Anticommuting sets for a multi-spin Ising model in a transverse field on two triangles that share a side

Each site has a spin ½ with Pauli matrices X, Y, Z, and a string is a product of these. Enclose the lowest eigenvalue E₀ of
  (a) H = Z₁Z₂Z₃ + Z₂Z₃Z₄ − 2X₁ − 2X₂ − 2X₃ − 2X₄
  (b) H = −Z₁Z₂Z₃ − Z₂Z₃Z₄ − X₁ − X₂ − 2X₃ − 5X₄
  (c) H = 3Z₁Z₂Z₃ + 3Z₂Z₃Z₄ − X₁ − X₂ − X₃ − X₄

Bounds are rounded outwards (lower ones down, upper ones up). Percentages come from the rounded numbers as printed.

(a) Giving each term its own lowest eigenvalue, E₀ ≥ −10. These terms anticommute:
  Z₁Z₂Z₃ with X₁, X₂, X₃
  Z₂Z₃Z₄ with X₂, X₃, X₄
A sum Σ aP of mutually anticommuting strings squares to Σ a², so it is at least −√(Σ a²). Splitting the terms into such groups,
  −2X₃ + Z₁Z₂Z₃ ≥ −√(4 + 1) = −√5
  −2X₄ + Z₂Z₃Z₄ ≥ −√(4 + 1) = −√5
  −2X₁ − 2X₂ ≥ −4 (term by term)
and E₀ ≥ −4 − 2√5 ≥ −8.4722.

Putting a = ⟨P⟩ gives Σ⟨P⟩² ≤ 1 on any such set. These inequalities can be added with weights, even where the sets overlap. The weighted sets
  1 × {Z₁Z₂Z₃, X₁}
  1 × {Z₁Z₂Z₃, X₂}
  1 × {Z₂Z₃Z₄, X₃}
  1 × {Z₂Z₃Z₄, X₄}
add up to 2⟨Z₁Z₂Z₃⟩² + 2⟨Z₂Z₃Z₄⟩² + ⟨X₁⟩² + ⟨X₂⟩² + ⟨X₃⟩² + ⟨X₄⟩² ≤ 4. By Cauchy–Schwarz, with each squared coupling divided by its coefficient in that sum,
  ⟨H⟩² ≤ 4·(1/2 + 1/2 + 4 + 4 + 4 + 4) = 68,
so E₀ ≥ −2√17 ≥ −8.2463.

For an upper bound, start from the state with X₁ = X₂ = X₃ = X₄ = 1. With c = cos θ and s = sin θ, U = exp(iθG/2) has U†PU = cP + i·sPG if P anticommutes with G. Apply U in turn for
  G = Z₂Z₃Y₄, c₁ = 40/41, s₁ = −9/41
  G = Y₁Z₂Z₃, c₂ = 40/41, s₂ = −9/41
Only products of the fixed strings have nonzero means in the starting state, so ⟨Z₁Z₂Z₃⟩ = s₂ = −9/41, ⟨Z₂Z₃Z₄⟩ = s₁ = −9/41, ⟨X₁⟩ = c₂ = 40/41, ⟨X₂⟩ = ⟨X₃⟩ = c₁c₂ = 1600/1681, ⟨X₄⟩ = c₁ = 40/41. This gives ⟨H⟩ = −9/41 − 9/41 − 2·(40/41) − 2·(1600/1681) − 2·(1600/1681) − 2·(40/41) ≤ −8.1487.

Hence −8.2463 ≤ E₀ ≤ −8.1487, a gap of 1.2% of the trial energy's depth below the spectrum's mean (at 0). Numerically (uncertified) E₀ ≈ −8.1677, so the lower bound has 81% of the slack. In the numerical ground state the sets have Σ⟨P⟩² ≈ 1.00, 0.97, 0.97, 1.00. Equality in the bound would need, among other things, ⟨Z₁Z₂Z₃⟩ ≈ −0.24 and ⟨Z₂Z₃Z₄⟩ ≈ −0.24, where that state has −0.17 and −0.17.

(b) Term by term, E₀ ≥ −11. Grouping the terms,
  −2X₃ − Z₁Z₂Z₃ ≥ −√(4 + 1) = −√5
  −5X₄ − Z₂Z₃Z₄ ≥ −√(25 + 1) = −√26
  −X₁ − X₂ ≥ −2 (term by term)
and E₀ ≥ −2 − √5 − √26 ≥ −9.3351.

The weighted sets
  1 × {Z₁Z₂Z₃, X₁}
  1 × {Z₁Z₂Z₃, X₂}
  2 × {Z₁Z₂Z₃, X₃}
  5 × {Z₂Z₃Z₄, X₄}
add up to 4⟨Z₁Z₂Z₃⟩² + 5⟨Z₂Z₃Z₄⟩² + ⟨X₁⟩² + ⟨X₂⟩² + 2⟨X₃⟩² + 5⟨X₄⟩² ≤ 9. By Cauchy–Schwarz,
  ⟨H⟩² ≤ 9·(1/4 + 1/5 + 1 + 1 + 4/2 + 25/5) = 1701/20,
so E₀ ≥ −9.2223.

For an upper bound, take these blocks side by side (unnormalized, with Z = 1 on ↑):
  4|↑↑↑⟩ + 3|↑↑↓⟩ + 3|↑↓↑⟩ + 4|↑↓↓⟩ + 3|↓↑↑⟩ + 4|↓↑↓⟩ + 4|↓↓↑⟩ + 3|↓↓↓⟩ on sites 1, 2 and 3, with ⟨X₁⟩ = ⟨X₂⟩ = ⟨X₃⟩ = 24/25, ⟨Z₂Z₃⟩ = 0, ⟨Z₁Z₂Z₃⟩ = 7/25
  |↑⟩ + |↓⟩ on site 4, with ⟨X₄⟩ = 1, ⟨Z₄⟩ = 0
A term's mean is the product of its parts' means in the blocks. This gives ⟨H⟩ = −7/25 − 24/25 − 24/25 − 2·(24/25) − 5 = −9.12.

Hence −9.2223 ≤ E₀ ≤ −9.12, a gap of 1.1% of the trial energy's depth below the spectrum's mean (at 0). Numerically E₀ ≈ −9.1867, so the upper bound has 65% of the slack. In the ground state the sets have Σ⟨P⟩² ≈ 1.00, 0.99, 0.99, 1.00. Equality in the bound would need, among other things, ⟨Z₂Z₃Z₄⟩ ≈ 0.20, where that state has 0.13.

(c) Term by term, E₀ ≥ −10. Grouping the terms,
  −X₃ + 3Z₁Z₂Z₃ ≥ −√(1 + 9) = −√10
  −X₄ + 3Z₂Z₃Z₄ ≥ −√(1 + 9) = −√10
  −X₁ − X₂ ≥ −2 (term by term)
and E₀ ≥ −2 − 2√10 ≥ −8.3246.

The weighted sets
  1 × {Z₁Z₂Z₃, X₁}
  1 × {Z₁Z₂Z₃, X₂}
  1 × {Z₂Z₃Z₄, X₃}
  1 × {Z₂Z₃Z₄, X₄}
add up to 2⟨Z₁Z₂Z₃⟩² + 2⟨Z₂Z₃Z₄⟩² + ⟨X₁⟩² + ⟨X₂⟩² + ⟨X₃⟩² + ⟨X₄⟩² ≤ 4. By Cauchy–Schwarz,
  ⟨H⟩² ≤ 4·(9/2 + 9/2 + 1 + 1 + 1 + 1) = 52,
so E₀ ≥ −2√13 ≥ −7.2112.

For an upper bound, take these blocks side by side:
  6|↑⟩ + |↓⟩ on site 1, with ⟨X₁⟩ = 12/37, ⟨Z₁⟩ = 35/37
  |↑↑⟩ + 6|↑↓⟩ + 6|↓↑⟩ + |↓↓⟩ on sites 2 and 3, with ⟨X₂⟩ = ⟨X₃⟩ = 12/37, ⟨Z₂Z₃⟩ = −35/37
  6|↑⟩ + |↓⟩ on site 4, with ⟨X₄⟩ = 12/37, ⟨Z₄⟩ = 35/37
This gives ⟨H⟩ = 3·(35/37)·(−35/37) + 3·(−35/37)·(35/37) − 12/37 − 12/37 − 12/37 − 12/37 = −9126/1369 ≤ −6.6661.

Hence −7.2112 ≤ E₀ ≤ −6.6661, a gap of 8.2% of the trial energy's depth below the spectrum's mean (at 0). Numerically E₀ ≈ −6.8761, so the lower bound has 61% of the slack. In the ground state the sets have Σ⟨P⟩² ≈ 0.95, 0.88, 0.88, 0.95. Equality in the bound would need, among other things, ⟨X₂⟩ ≈ 0.55, ⟨X₃⟩ ≈ 0.55 and ⟨X₁⟩ ≈ 0.55, where that state has 0.44, 0.44 and 0.50.